³²S in the d5/2–s1/2–d3/2 shell model with a Gaussian force, spin 0

³²S is modelled as eight protons and eight neutrons outside an inert ¹⁶O core, in the finite basis of the orbits 0d5/2, 1s1/2 and 0d3/2 at ε = 0, 0.9 and 5.1 MeV. They interact only through the force v exp(−r₁₂²/b²), for oscillator orbitals of length b, with v = −30, −30, 0 and 0 MeV in triplet-even, singlet-even, triplet-odd and singlet-odd states. Bound E, the lowest of the 1,161 levels with spin I = 0.

Bounds are rounded outwards (lower ones down, upper ones up). Gaps come from the printed numbers, and each set of other percentages is rounded to sum to 100%, counting any unlisted rest.

Diagonal elements of the interaction V, in MeV:
d5/2–d5/2, J = 0…5: −2.48, −1.45, −0.89, −1.20, −0.47, −2.35
d5/2–s1/2, J = 2, 3: −0.93, −2.32 (T = 0) and −1.39, 0 (T = 1)
d5/2–d3/2, J = 1…4: −3.16, −1.85, −1.04, −2.35 (T = 0) and 0, −0.44, 0, −1.88 (T = 1)
s1/2–s1/2, J = 0, 1: −2.44, −2.44
s1/2–d3/2, J = 1, 2: −2.32, −1.39 (T = 0) and 0, −0.93 (T = 1)
d3/2–d3/2, J = 0…3: −1.65, −1.37, −0.52, −1.97
Between J = 0 pairs in d5/2, s1/2, d3/2, V ≈ [−2.48, −0.80, −2.03; −0.80, −2.44, −0.66; −2.03, −0.66, −1.65].

Average over all determinants of protons (d5/2)⁶ (s1/2)², neutrons (d5/2)⁶ (s1/2)². Pair counts times means of the unrounded V, isospin 0 then 1, are 21·(−1.8390) + 45·(−0.7441) for d5/2–d5/2, 12·(−1.7374) + 36·(−0.5791) for d5/2–s1/2 and 3·(−2.4413) + 3·(−2.4413) for s1/2–s1/2. With Σε = 3.6, this centroid, taken without regard to spin, is −124.85.

H is the sum over 120 pairs of V + (ε₁ + ε₂)/15, whose lowest eigenvalues, with their (J, T), are at least −4.402 (0, 1), −4.390 (1, 0), −3.091 (3, 0), −2.966 (2, 1), −2.889 (2, 0) and −2.756 (1, 0). So E ≥ 120·(−4.402) ≥ −528.24. By Yang's bound one pair state holds at most 16·10/(2·24) = 10/3 pairs, so filling the multiplets gives E ≥ 10·(−4.402) + 10·(−4.390) + (70/3)·(−3.091) + 50·(−2.966) + (50/3)·(−2.889) + 10·(−2.756) ≥ −384.06.

Minimizing ⟨H⟩ over two-body density matrices that obey necessary conditions gives a lower bound. Coupled to good angular momentum, the matrix has 63 entries, with ⟨I²⟩ = 0. D, Q and G require ⟨O†O⟩ ≥ 0 for O = aa, a†a† and a†a, and T1 and T2 require ⟨O†O + OO†⟩ ≥ 0 for a†a†a† and a†a†a, in blocks labelled by the rank and isospin of O. Where a row's optimum clearly violates a block not yet imposed, one is named.
conditions | blocks, largest size | E ≥ | gap | violated eigenvalue | time
D | 10, 5 | −440.52 | 8036% | G(0, 1): −15 | 20 ms
DQ | 20, 5 | −173.89 | 1164% | G(0, 1): −2.4 | 30 ms
DG | 22, 8 | −134.24 | 142% | Q(2, 0): −0.21 | 70 ms
DQG | 32, 8 | −131.60 | 74% | T2(3/2, 1/2): −0.11 | 90 ms
+T1 | 45, 22 | −131.58 | 73% | T2(3/2, 1/2): −0.10 | 0.2 s
+T2 | 60, 66 | −129.43 | 18% | – | 1 s
From above, diagonalization (28,503 states, 3 s) gives −128.73. So −129.43 ≤ E ≤ −128.73 MeV, with the lower bound from the +T2 row, whose own certificate isn't printed. Gaps to that upper bound are shares of 3.88 MeV, the trial state's gain below the centroid.

In the trial state, the DQG certificate's squares make up its gap of 2.87 MeV (G 74%, Q 26%). Of its 12 G blocks, these matter most. Listed, from unrounded values, are the lowest eigenvalue at the DQ optimum, the MeV lost if the block is dropped, its squares' value in the trial state, and the main transitions in its leading square (where that is well determined).
block | eigenvalue | loss | value | transitions
(0, 1) | −2.41 | 12 | <0.001 | 52% d5/2→d5/2, 32% d3/2→d3/2, 16% s1/2→s1/2
(1, 0) | −0.43 | 12 | 0.23 | –
(1, 1) | −0.78 | 5.1 | 0.73 | 50% d3/2→d5/2, 21% d5/2→d5/2, 14% s1/2→s1/2
(2, 0) | −1.26 | 1.4 | 0.31 | 43% d3/2→s1/2, 31% d3/2→d5/2, 8% s1/2→d3/2
(3, 0) | −0.69 | 0.98 | 0.23 | 48% d3/2→d5/2, 22% d3/2→d3/2, 21% d5/2→d5/2
(2, 1) | −1.27 | 0.80 | 0.43 | 29% d3/2→s1/2, 26% s1/2→d5/2, 23% d3/2→d5/2
(4, 0) | −0.001 | 0.19 | 0.14 | 82% d3/2→d5/2, 18% d5/2→d3/2

The orbits' occupations (uncertified), and the number of pairs in the fullest J = 0 isotriplet:
optimum | d5/2 | s1/2 | d3/2 | pairs
DQ | 9.33 | 2.67 | 4.00 | 1.67
DQG | 10.18 | 3.45 | 2.37 | 3.78
+T1 | 10.18 | 3.45 | 2.37 | 3.77
+T2 | 10.63 | 3.61 | 1.76 | 3.26
diagonalization | 11.00 | 3.79 | 1.21 | 3.28

With ⟨H⟩ ≤ −128.73 added, the last rung proves that the lowest state has, on average, 9.59 to 11.50 nucleons in d5/2, 2.95 to 3.97 in s1/2 and 0.64 to 3.03 in d3/2. So d5/2 holds at least 0.50 fewer than the 12 of simple filling.